Local energies of the spin-1 XX sawtooth chain

Each cell n ∈ ℤ has spins aₙ and bₙ of length 1 (ħ = 1), and

H = Σₙ [aˣₙbˣₙ + aʸₙbʸₙ + bˣₙaˣₙ₊₁ + bʸₙaʸₙ₊₁ + 2 (aˣₙaˣₙ₊₁ + aʸₙaʸₙ₊₁)].

Bound the ground-state energy per cell, e, by Barta's inequality with Jastrow functions.

Bounds are rounded outwards (lower ones down, upper ones up), but a fraction's decimal after ≈ is rounded to the nearest. Gaps come from the printed bounds.

No pattern of turns by π about z, repeating every one or two cells, makes all off-diagonal elements negative. So replace each by minus its size, which gives an energy e′ ≤ e. The gaps below include e − e′. The ground state is then nonnegative, so for any ψ > 0, e′ is an average of the local energy Hψ/ψ per cell over configurations, and at least its minimum. For spins of length s and z component m, put ψ = φ Π √binomial(2s, s + m). A step from m to m ± 1 then contributes s ∓ m in place of a square root. A pattern lists the sites in the order a₁, b₁, a₂, … and repeats. In patterns, +, 0 and − are m = 1, 0 and −1.

For φ = 1 the local energy is 0 on ++, −2 on +0, −4 on +−, −1 on +++0, −6 on ++−+, −4.5 on +00− and −5 on +−0−, and a search of all patterns finds nothing lower than −6.

For φ = Πₙ u^((aᶻₙ)²), lowering aᶻₙ and raising bᶻₙ multiplies φ by u^(−2aᶻₙ + 1); lowering bᶻₙ and raising aᶻₙ₊₁, by u^(2aᶻₙ₊₁ + 1); lowering aᶻₙ and raising aᶻₙ₊₁, by u^(−2aᶻₙ + 2aᶻₙ₊₁ + 2) (with the values before the move).

pattern | local energy | at u = 8/7
++ | 0 | 0.0000
+0 | −2u⁻¹ | −1.7500
+− | −4u⁻¹ | −3.5000
0+ | −2(u + u²) | −4.8980
++−+ | −4u⁻² − 2u⁻¹ | −4.8125
+−0− | −2 − 2u⁻¹ − u | −4.8929

Each piece of the local energy depends on at most three consecutive spins, so a configuration is a path through overlapping words, and the lowest is a cycle. The table shows a few, including the lowest from a search of them all, the pattern 0+, so e ≥ −240/49 ≈ −4.8980.

For φ = Πₙ u^(aᶻₙbᶻₙ + bᶻₙaᶻₙ₊₁) v^(aᶻₙaᶻₙ₊₁), lowering aᶻₙ and raising bᶻₙ multiplies φ by u^(−bᶻₙ₋₁ + aᶻₙ − bᶻₙ + aᶻₙ₊₁ − 1) v^(−aᶻₙ₋₁ − aᶻₙ₊₁); lowering bᶻₙ and raising aᶻₙ₊₁, by u^(−aᶻₙ + bᶻₙ − aᶻₙ₊₁ + bᶻₙ₊₁ − 1) v^(aᶻₙ + aᶻₙ₊₂); lowering aᶻₙ and raising aᶻₙ₊₁, by u^(−bᶻₙ₋₁ + bᶻₙ₊₁) v^(−aᶻₙ₋₁ + aᶻₙ − aᶻₙ₊₁ + aᶻₙ₊₂ − 1).

pattern | local energy | at u = 9/10, v = 7/8
++ | 0 | 0.0000
+0 | −2uv⁻² | −2.3510
+− | −4u³v⁻² | −3.8087
0+ | −2(v⁻¹ + u) | −4.0857
00 | −2(u⁻¹ + v⁻¹) | −4.50794
++−+−+ | −(8/3)v − (4/3)(u + u³) | −4.5053
+0−−0+ | −(2/3)u⁻² − 2u⁻²v − (4/3)u⁻¹ | −4.4650
+0−+−0+− | −1 − 2(u²v⁻¹ + u²) | −4.4714

With words of seven spins, the search finds no cycle below the pattern 00, so e ≥ −4.5080.

A matrix-product state of bond dimension 32 gives e ≤ −2.442. Each row below optimizes one factor for every product of z components of its type and of even degree. Distances count places in the order above. The factors printed above were simplified, so a row of the same type can do better. A gap is the distance to −2.442 as a fraction of |e| ≈ 2.442.

products | factors | e ≥ | gap | some lowest patterns | time
one site | 2 | −4.873 | 99.5% | 00, +0−0, 0+−+ | 0.02 s
pairs, distance ≤ 1 | 4 | −4.867 | 99% | 00, +0−0, +−0− | 0.03 s
pairs, distance ≤ 2 | 6 | −4.497 | 84% | 00, ++−+−+, +0−−0+ | 0.04 s
pairs, distance ≤ 3 | 8 | −4.497 | 84% | 00, ++0−−0, ++−+−+ | 0.3 s
degree ≤ 4, distance ≤ 1 | 6 | −4.867 | 99% | 00, ++−−, +0−0 | 0.03 s
degree ≤ 4, distance ≤ 2 | 16 | −4.478 | 83% | 00, 0+0−, +0−000 | 0.2 s

So local energies and that state give −4.478 ≤ e ≤ −2.442. The lower bound comes from the optimized factors of the row “degree ≤ 4, distance ≤ 2”, by a separate certificate that is not printed. For comparison, locally translation-invariant density matrices on six spins give e ≥ −2.567 (1 s), a gap of 0.125, which is 16 times narrower than the 2.036 of local energies. Altogether, with those density matrices, −2.567 ≤ e ≤ −2.442.